Zero-point energy of ³⁵Cl₂⁻ from local energies

The ²Σ⁺ state of ³⁵Cl₂⁻, not rotating and with electron spin ignored, is modelled in cm⁻¹ on the whole line by

H = −1.89 d²/dx² + V, V = 8380y² + 200y³ + 200y⁴, y = 1 − e⁻ˣ < 1.

Here x = 1.4(r − 2.601) for a bond length r in Å, and the reduced mass 17.484 u gives the kinetic coefficient K = 1.89. V was fitted to CCSD(T)/def2-TZVPPD energies from 2.38 to 3.35 Å (rms error 4 cm⁻¹ about its unrounded minimum) and made to keep a single well outside that range; the rounded numbers define H.

Enclose the lowest eigenvalue E₀, and test the spectroscopic formulas for ³⁵Cl₂⁻ against it. All claims are about this model, not about experiment.

Bounds, including any figure marked "at least", are rounded outwards (lower ones down, upper ones up). Slacks and percentages come from the printed numbers.

Expanding, V = 8380(x² − 0.9761x³ + 0.5714x⁴ + …). Perturbation theory then gives levels Y₀₀ + ωₑ(v + ½) − ωₑxₑ(v + ½)², with ωₑ = 2√(1.89·8380) = 251.699821, ωₑxₑ = 1.756696 and Dunham's constant Y₀₀ = 0.011041.

A Morse curve D(y − η)² has levels (2v + 1)√(KD)(1 − η) − K(v + ½)². With D = 8334.4 and η = −0.00014, V minus that curve is about −0.0001634 − 2.334y + 45.6y² + 200y³ + 200y⁴, which is at least −0.028 (lowest at y = 0.022). So

E₀ ≥ √(1.89·8334.4)·1.00014 − 1.89/4 − 0.028 ≥ 125.02.

For A = d/dx + W(y), H = K A†A + U with U = V − KW² + K(1 − y)dW/dy, so E₀ ≥ min U. A linear W repeats the Morse comparison. A term wy² in W would cancel the 200y³ at w ≈ 0.795, and keeps U bounded below for |w| < √(200/1.89) = 10.3. Take

W = −0.48807 + 66.593y + 0.794y²,
U ≈ 125.4105 − 0.001718y − 2.983y² + 0.1331y³ + 198.8y⁴.

U has minima 125.3994 at y = −0.087 and 125.3993 at y = 0.087, so E₀ ≥ 125.399. That removes 94% of the Morse bound's slack. It is still 0.023 under the best upper bound below, 125.4216145. In an uncertified grid solution the discarded K⟨A†A⟩ accounts for 1.1×10⁻⁵ cm⁻¹, and the rest is the mean of U above the bound.

From above, take φ = exp(−66.12x − 66.6e⁻ˣ). Integrating by parts, 133.2⟨yⁿ⁺¹⟩ = (0.96 − n)⟨yⁿ⟩ + n⟨yⁿ⁻¹⟩, so ⟨y⟩ = 0.007207, ⟨y²⟩ = 0.0075053432, ⟨y³⟩ = 4.962×10⁻⁵ and ⟨y⁴⟩ = 0.00016828. The kinetic energy is 1.89·66.12/2, and

E₀ ≤ ⟨H⟩ ≈ 62.483400 + 62.894776 + 0.009923 + 0.033656, at most 125.42176.

The local energy Hφ/φ ≈ 125.439 − 5.035y − 3.208y² + 200y³ + 200y⁴ has variance σ² = 0.095735. Also V ≥ 8340(y + 0.0003)² − 0.2, which puts E₁ above 372.3. Temple's inequality, E₀ ≥ ⟨H⟩ − σ²/(E₁ − ⟨H⟩), then lowers ⟨H⟩ by 0.095735/(372.3 − 125.42176) ≈ 0.000388, to E₀ ≥ 125.42136.

Now multiply φ by a polynomial F(y). Any positive ψ gives Barta's bound E₀ ≥ min Hψ/ψ, which is the factorization with W = −ψ′/ψ; a linear program chooses F for it. Temple's bound uses the F of lowest energy (Ritz's). Each slack is the distance below 125.4216145, relative to the anharmonic shift |E₀ − ωₑ/2| = 0.428.

degree ≤ | Barta | slack | Temple | slack | Ritz (upper) | time
0 | 106.31 | 4470% | 125.42136 | 0.059% | 125.42176 | 200 ms
2 | 125.14 | 66% | 125.42136 | 0.059% | 125.42175 | 400 ms
4 | 125.377 | 10% | 125.4216131 | 0.00033% | 125.4216148 | 500 ms
6 | 125.42076 | 0.20% | 125.4216144 | 2.3×10⁻⁵% | 125.4216145 | 600 ms
8 | 125.421566 | 0.011% | 125.4216144 | 2.3×10⁻⁵% | 125.4216145 | 1.0 s

Barta's certificate for degree ≤ 6 is F = 1 + 0.0082533y + 0.004865y² − 0.2578y³ − 0.395y⁴ − 0.3015y⁵. Its local energy dips to 125.420763 at y = −0.168, 125.420762 at y = −0.010 and 125.420761 at y = 0.133, while φ has an rms width of 0.086 in y. Sturm's theorem shows that neither F nor (H − 125.42076)(Fφ)/φ has a root with y ≤ 1.

Barta's bound passes Temple's for φ alone at degree 8. For ³⁵Cl₂⁻ the best enclosure is 125.4216144 ≤ E₀ ≤ 125.4216145 cm⁻¹. Hence ωₑ/2 = 125.850 is too high by at least 0.42, ωₑ/2 − ωₑxₑ/4 = 125.4107 is too low by at least 0.010 and ωₑ/2 − ωₑxₑ/4 + Y₀₀ = 125.421778 is too high by at least 0.00016.

Gaps and ratios use the printed bounds unless stated. Intermediate decimals and uncertified values are each rounded from full precision. The final lower bound is the table's at degree 6, and the worked certificates are lower rungs.